Bounds on the spin states of a ligand-bridged pair of spin-1/2 ions

The cluster has three orbitals and four electrons, with model parameters in eV:
- ions A and B: orbital d₁ at ε = −4; U = 8
- ligand L: orbital p at ε = 0; no interaction
Each atom has Σ εᵢnᵢ + U Σ nᵢ↑nᵢ↓. The hopping −t Σσ (c†ᵢσ cⱼσ + h.c.) has t = 1 for A(d₁)–L(p) and B(d₁)–L(p).

E(S) is this finite model's lowest energy with total spin S, measured from −8 eV, the rounded minimum without hopping. Which spin is lowest, and how much of the Hilbert space does a proof need?

Bounds are rounded outwards (lower ones down, upper ones up, after a tiny safety margin that can shift even round values). Unless stated otherwise, differences and percentages come from the printed numbers, and those marked ≤ are rounded up.

Write n(s) for an atom with n electrons and spin s. The atomic multiplets used below are
- A and B: 0(0) at 0; 1(1/2) at −4; 2(0) at 0
- L: 0 for any filling

Sort the states of spin S into classes by the multiplet on each atom, merging classes that differ by a symmetry of the bond pattern. If a state's parts have lengths xₖ, then ⟨H⟩ ≥ Σ fₖxₖ² − 2Σ τₖₗxₖxₗ, where fₖ is class k's atomic energy and τₖₗ, for l < k, is the norm of the hopping between two classes. So this comparison matrix's lowest eigenvalue bounds E(S) from below. The matrix has four classes for S = 0 and two classes for S = 1.

class | A L B | f | τ to earlier rows, S = 0 | τ to earlier rows, S = 1 | x² at the bound, S = 0 | true weight
1 | 1(1/2) 2(0) 1(1/2) | 0 | – | – | 0.871 | 0.871
2 | 2(0) 1(1/2) 1(1/2) | 4 | 1.41 to 1 | 1.41 to 1 | 0.119 | 0.119
3 | 2(0) 0(0) 2(0) | 8 | 2.00 to 2 | no such state | 0.007 | 0.007
4 | 2(0) 2(0) 0(0) | 8 | 1.41 to 2 | no such state | 0.003 | 0.003

With their entries unrounded, the matrices' lowest eigenvalues are at least −0.5237 and −0.4495. Next, keep all states below a cut in f. Alone they give an upper bound. Keeping their coupling to the rest, whose own block is replaced by floors from its comparison matrix, gives a lower bound. For S = 0 the cuts keep 1 and 3 of 6 states. The last row is a verified diagonalization, and the others took 0.03 s in all.

method | E(0) | E(1)
classes by charge alone | ≥ −0.524 | ≥ −0.450
classes by multiplet | ≥ −0.524 | ≥ −0.450
cut at 1 eV | [−0.524, 0.001] | [−0.450, 0.001]
cut at 6 eV | [−0.524, −0.449] | [−0.450, −0.449]
all states | [−0.5237, −0.5236] | [−0.4495, −0.4494]

For S = 0 the multiplet bound is tight to 10⁻⁶ eV before rounding. The ground state is a singlet, and the triplet is 74.1 to 74.3 meV higher. Given its upper bound, the rows down to classes by charge alone already exclude the other spin shown.

With every hopping scaled, the bound by multiplet and a numerical eigenvector give these brackets.

factor | E(0) | E(1) | width/|E(0)|
0.25 | [−0.03138, −0.03137] | [−0.03101, −0.03100] | ≤0.04%
0.5 | [−0.12684, −0.12683] | [−0.12133, −0.12132] | ≤0.01%
1.5 | [−1.20407, −1.20406] | [−0.91548, −0.91547] | ≤0.01%
2 | [−2.12836, −2.12835] | [−1.46411, −1.46410] | ≤0.01%